Lower bounds from smaller clusters, for p p μ⁺ K⁻ μ⁻

Five point charges move in continuous three-dimensional space, with H = Σ pᵢ²/2mᵢ + Σᵢ<ⱼ qᵢqⱼ/rᵢⱼ and ħ = 1. Particles 1 to 5 are p, p, K⁻, μ⁺, μ⁻, with charges +1, +1, −1, +1, −1 and masses 8.88, 8.88, 4.672, 1, 1 in muon masses, so that energies are in muonic hartree. Only Coulomb forces act, and nothing decays. E is the bottom of the spectrum, at zero total momentum, with identical particles symmetric in space. Labels such as 13 name groups of particles. Bound E by splitting H.

Bounds are rounded outwards (lower ones down, upper ones up). Gaps, and percentages of them, come from the printed numbers.

If H is split into pieces, E is at least the sum of their ground energies. An attraction −g/r with kinetic energy νk²/2, where the momentum k is conjugate to the separation, has the ground energy −g²/(2ν). An isolated pair has ν = 1/mᵢ + 1/mⱼ:
attracting pairs | g | ν | energy alone
13, 23 | 1 | 1/8.88 + 1/4.672 | −1.531
15, 25 | 1 | 1/8.88 + 1 | −0.4494
34 | 1 | 1/4.672 + 1 | −0.4118
45 | 1 | 2 | −0.25

Drop the repulsions (12, 14, 24, 35) and divide each particle's kinetic energy equally among its attractions. Rounded down, the pairs get ν₁₃ = ν₂₃ = 0.1276; ν₁₅ = ν₂₅ = 0.3896; ν₃₄ = 0.5713; ν₄₅ = 5/6, so E ≥ −½[2 × 1/0.1276 + 2 × 1/0.3896 + 1/0.5713 + 1/(5/6)] ≥ −11.8790. Better, particle 1 gives all to 13; 2 gives all to 23; 3 gives 0.5 to 13 and 0.5 to 23; 4 gives 0.5 to 34 and 0.5 to 45; 5 gives 0.5 to 15 and 0.5 to 25. Then ν₁₃ = ν₂₃ = 0.2196; ν₁₅ = ν₂₅ = ν₃₄ = ν₄₅ = 0.5, and E ≥ −½[2 × 1/0.2196 + 4 × 1/0.5] ≥ −8.5538.

At zero total momentum p₁ can be eliminated, and any combination Σcₙpₙ with cⱼ − cᵢ = 1 (and c₁ = 0) is conjugate to the separation of i and j. A semidefinite program picks
k₁₃ = 0.606p₂ + p₃ + 0.535p₄ + 0.405p₅, ν₁₃ = 0.273
k₁₅ = 0.148p₂ + 0.099p₃ + 0.242p₄ + p₅, ν₁₅ = 0.553
k₂₃ = −0.606p₂ + 0.394p₃ − 0.07p₄ − 0.201p₅, ν₂₃ = 0.273
k₂₅ = −0.148p₂ − 0.049p₃ + 0.094p₄ + 0.852p₅, ν₂₅ = 0.553
k₃₄ = −0.066p₃ + 0.934p₄ + 0.084p₅, ν₃₄ = 0.723
k₄₅ = −0.014p₃ − 0.662p₄ + 0.338p₅, ν₄₅ = 0.829
To three decimals, Σνk² is 0.225p₂² + 0.325p₃² + 1.111p₄² + 1.11p₅² + 0.225p₂·p₃ + 0.224p₂·p₄ + 0.225p₂·p₅ + 0.225p₃·p₄ + 0.225p₃·p₅ + 0.225p₄·p₅, and twice the kinetic energy is 0.225p₂² + 0.327p₃² + 1.113p₄² + 1.113p₅² + 0.225p₂·p₃ + 0.225p₂·p₄ + 0.225p₂·p₅ + 0.225p₃·p₄ + 0.225p₃·p₅ + 0.225p₄·p₅. Unrounded, the latter minus the former is positive semidefinite. So E ≥ −½[2 × 1/0.273 + 2 × 1/0.553 + 1/0.723 + 1/0.829] ≥ −6.7661.

A triple can also keep part of a repulsion. Each takes a positive part of the kinetic form, which fixes its three ν (rounded here, with their shares of the isolated values; the rest of each is spent in triples that lack that pair). Its energy is at least inf (hφ)/φ for its Hamiltonian h and any φ > 0 (Barta). Here log φ is a polynomial of 255 terms in compactified distances, and Bernstein expansions verify the infimum. With optimized shares:
135 (and likewise 235): potential −0.23/r₁₃ − 0.47/r₁₅ + 0.475/r₃₅, with ν₁₃ = 0.07722 (24%), ν₁₅ = 0.32244 (29%), ν₃₅ = 0.08408 (6.9%). Its pair 15 alone would have −0.3425, and the triple is above −0.34800.
123: potential −0.62/r₁₃ − 0.62/r₂₃ + 0.74/r₁₂, with ν₁₃ = 0.1977 (61%), ν₂₃ = 0.1977 (61%), ν₁₂ = 0.0061 (2.7%). Its pair 13 alone would have −0.9722, and the triple is above −0.97811.
134 (and likewise 234): potential −0.15/r₁₃ − 0.48/r₃₄ + 0.48/r₁₄, with ν₁₃ = 0.04695 (14%), ν₃₄ = 0.48080 (40%), ν₁₄ = 0.22725 (20%). Its pair 34 alone would have −0.2396, and the triple is above −0.24420.
345: potential −0.04/r₃₄ − 0.04/r₄₅ + 0.05/r₃₅, with ν₃₄ = 0.05583 (4.6%), ν₄₅ = 0.05583 (2.8%), ν₃₅ < 0.00001. Its pair 34 alone would have −0.01433, and the triple is above −0.01440.
125: potential −0.21/r₁₅ − 0.21/r₂₅ + 0.26/r₁₂, with ν₁₅ = 0.1942 (17%), ν₂₅ = 0.1942 (17%), ν₁₂ < 0.0001. Its pair 15 alone would have −0.1135, and the triple is above −0.11392.
145 (and likewise 245): potential −0.32/r₁₅ − 0.48/r₄₅ + 0.52/r₁₄, with ν₁₅ = 0.2679 (24%), ν₄₅ = 0.6028 (30%), ν₁₄ = 0.0670 (6.0%). Its pair 45 alone would have −0.1911, and the triple is above −0.19202.
So E ≥ −2 × 0.34800 − 0.97811 − 2 × 0.24420 − 0.01440 − 0.11392 − 2 × 0.19202 ≥ −2.6749.

From above, 300 correlated Gaussians give E ≤ −2.0740, in ball arithmetic. Relative to that energy:
pieces | E ≥ | gap | seconds
pairs, equal shares | −11.8790 | 473% | –
pairs, tuned shares | −8.5538 | 312% | –
pairs, mixed momenta | −6.7661 | 226% | 0.07
triples | −2.6749 | 29% | 180
Thus −2.6749 ≤ E ≤ −2.0740, from the row for triples. Triples close 87% of the gap that pairs leave.

The rest is uncertified. The triples' own trial energies add up to −2.6467, so up to about 4.7% of their gap comes from bounding them, and the rest from the splitting. With the repulsions dropped, the best triples would give about −6.53. In the Gaussian state the repulsion is 1.06 (12), 0.0152 (14, 24) and 0.696 (35), or 38% of the pairs' gap of 4.6921. Each triple's mean in that state exceeds its bound. The last column is the loss, relative to |E|, of the best splitting without that triple and its copies.
triple | mean | excess, over all copies | loss without it
135 (×2) | −0.25217 | 0.19166 | 25%
123 | −0.92929 | 0.04882 | 58%
134 (×2) | −0.19277 | 0.10286 | 14%
345 | 0.03418 | 0.04858 | under 0.5%
125 | 0.01678 | 0.13070 | 6.4%
145 (×2) | −0.15292 | 0.07820 | 20%

The relaxations' optimal ⟨1/r⟩, beside the Gaussian state's:
pairs | coupling | pairs' optimum | triples' optimum | Gaussians
12 | +1 | dropped | 0.24 | 1.06
13, 23 | −1 | 3.66 | 1.7 | 2.15
14, 24 | +1 | dropped | not resolved | 0.00762
15, 25 | −1 | 1.81 | 0.69 | 0.806
34 | −1 | 1.38 | 0.46 | 0.00762
35 | +1 | dropped | 0.071 | 0.696
45 | −1 | 1.21 | 0.34 | 0.00762